The transverse-field Ising model on a chain of three edge-sharing tetrahedra, at Γ = 1

With Pauli matrices on 8 sites, H = C − Γ Σ Xᵢ and C = Σ J ZᵢZⱼ over 16 bonds:
J = 2 on 1–2, 1–3, 1–4, 2–3, 2–4
J = 1 on 3–4, 3–5, 3–6, 4–5, 4–6, 5–7, 6–7
J = −1 on 5–6, 5–8, 6–8, 7–8
Bound the lowest energy E₀.

Bounds are rounded outwards (lower ones down, upper ones up), and the values g(b) are rounded down before they are summed. Errors come from the printed bounds.

C is least, −13, in 2 configurations, such as {3,4,7} down, which frustrates 1–2, 3–4, 7–8. So −13 − 8×1 = −21 ≤ E₀ ≤ −13. Give each site half of its bonds' energy, of size at most ½Σ|J|. Xᵢ anticommutes with that, so E₀ ≥ −2×√(1² + 1.5²) − 2×√(1² + 2.5²) − 2×√(1² + 3²) − 2×√(1² + 3.5²) ≥ −22.596. That ignores frustration. Sharing out only 0.3C, and bounding the rest by C's minimum, E₀ ≥ −0.7×13 − 2×√(1² + 0.45²) − 2×√(1² + 0.75²) − 2×√(1² + 0.9²) − 2×√(1² + 1.05²) ≥ −19.384.

No off-diagonal element is positive, so E₀ ≥ min Hψ/ψ over configurations, for any ψ > 0 (Barta). Take ψ = r^(C/2) with r = 0.758. If flipping site i raises C by 2bᵢ, then Hψ/ψ = Σ g(bᵢ) with g(b) = −b/2 − 0.758ᵇ, which is at least −3.644 at b = 7, −3.19 at 6, −2.751 at 5, −1.936 at 3, −1.575 at 2, −1.258 at 1, −0.82 at −1, −0.741 at −2, −0.797 at −3, −1.497 at −5, −2.273 at −6, −3.456 at −7. The worst configuration at each value of C:
C | configurations | down spins of the worst | Hψ/ψ
−13 | 2 | {3,4,7} | 4g(5) + 2g(2) + 2g(1) ≥ −16.67
−11 | 4 | {3,4} | 2g(5) + 3g(3) + 2g(2) + g(−1) ≥ −15.28
−9 | 4 | {1,3,4,7} | g(6) + 2g(5) + 4g(1) + g(−2) ≥ −14.465
−7 | 16 | {1,3,4} | g(6) + 3g(3) + 2g(1) + g(−1) + g(−2) ≥ −13.075
−5 | 28 | {1,2,5,6,7} | 2g(5) + 2g(2) + 2g(1) + 2g(−3) ≥ −12.762
−3 | 36 | {3,7} | g(7) + 2g(3) + 2g(1) + 2g(−2) + g(−5) ≥ −13.011
−1 | 56 | {3} | g(7) + g(3) + 2g(1) + g(−1) + 2g(−2) + g(−5) ≥ −11.895
1 | 48 | {1,3,4,5,7} | g(6) + g(3) + 4g(−1) + g(−2) + g(−5) ≥ −10.644
3 | 20 | {1,2,3,4,7} | 2g(5) + 2g(1) + 2g(−3) + 2g(−6) ≥ −14.158
5 | 12 | {1,2,3,4} | 3g(3) + g(−1) + 2g(−3) + 2g(−6) ≥ −12.768
7 | 4 | {1,3…7} | g(6) + g(−2) + 6g(−3) ≥ −8.713
11 | 12 | {7} | 4g(1) + 2g(−6) + 2g(−7) ≥ −16.49
13 | 12 | {} | g(3) + 3g(−1) + 2g(−6) + 2g(−7) ≥ −15.854
19 | 2 | {1…7} | 4g(−3) + 2g(−6) + 2g(−7) ≥ −14.646
So Barta's bound is E₀ ≥ −16.67.

The eigenvector certifies −14.71881 ≤ E₀ ≤ −14.71880. It has mean X ≈ 0.40, and weight ≈ 0.63 on the 2 minima of C. Optimized Barta and Rayleigh bounds, with sizes counted after symmetry, and errors from that upper end relative to the 1.7188 that it gains below −13:
  log ψ ∝ C (1 parameter): −16.657 (113%) and −14.345 (22%)
  a weight per bond (8 parameters): −14.949 (13%) and −14.580 (8.1%)
  + ZᵢZⱼ at distance 2 (11 parameters): −14.902 (11%) and −14.666 (3.1%)
  + all ZᵢZⱼ (13 parameters): −14.871 (8.9%) and −14.670 (2.8%)
  + any function of each bᵢ (23 parameters): −14.742 (1.3%) and −14.7145 (0.25%)
Minimizing ⟨H⟩ subject only to ⟨O†O⟩ ≥ 0 needs no enumeration. It gives −15.087 (21%; 44 moments) with O spanned by 1 and single Paulis, −15.061 (20%; 96 moments) with bond ZZ too and −14.7247 (0.34%; 474 moments, 0.2 s) with all bond strings.

The two simple lower bounds at other fields, each retuned, with wC shared out among the sites and the rest bounded by C's minimum:
Γ | w | anticommutation ≥ | r | Barta ≥ | E₀ ≤
0.25 | 0.05 | −14.63 | 0.62 | −13.60 | −13.11
3 | 0.85 | −32.15 | 0.8717 | −28.83 | −26.17
10 | 1 | −82.91 | 0.9534 | −81.76 | −80.70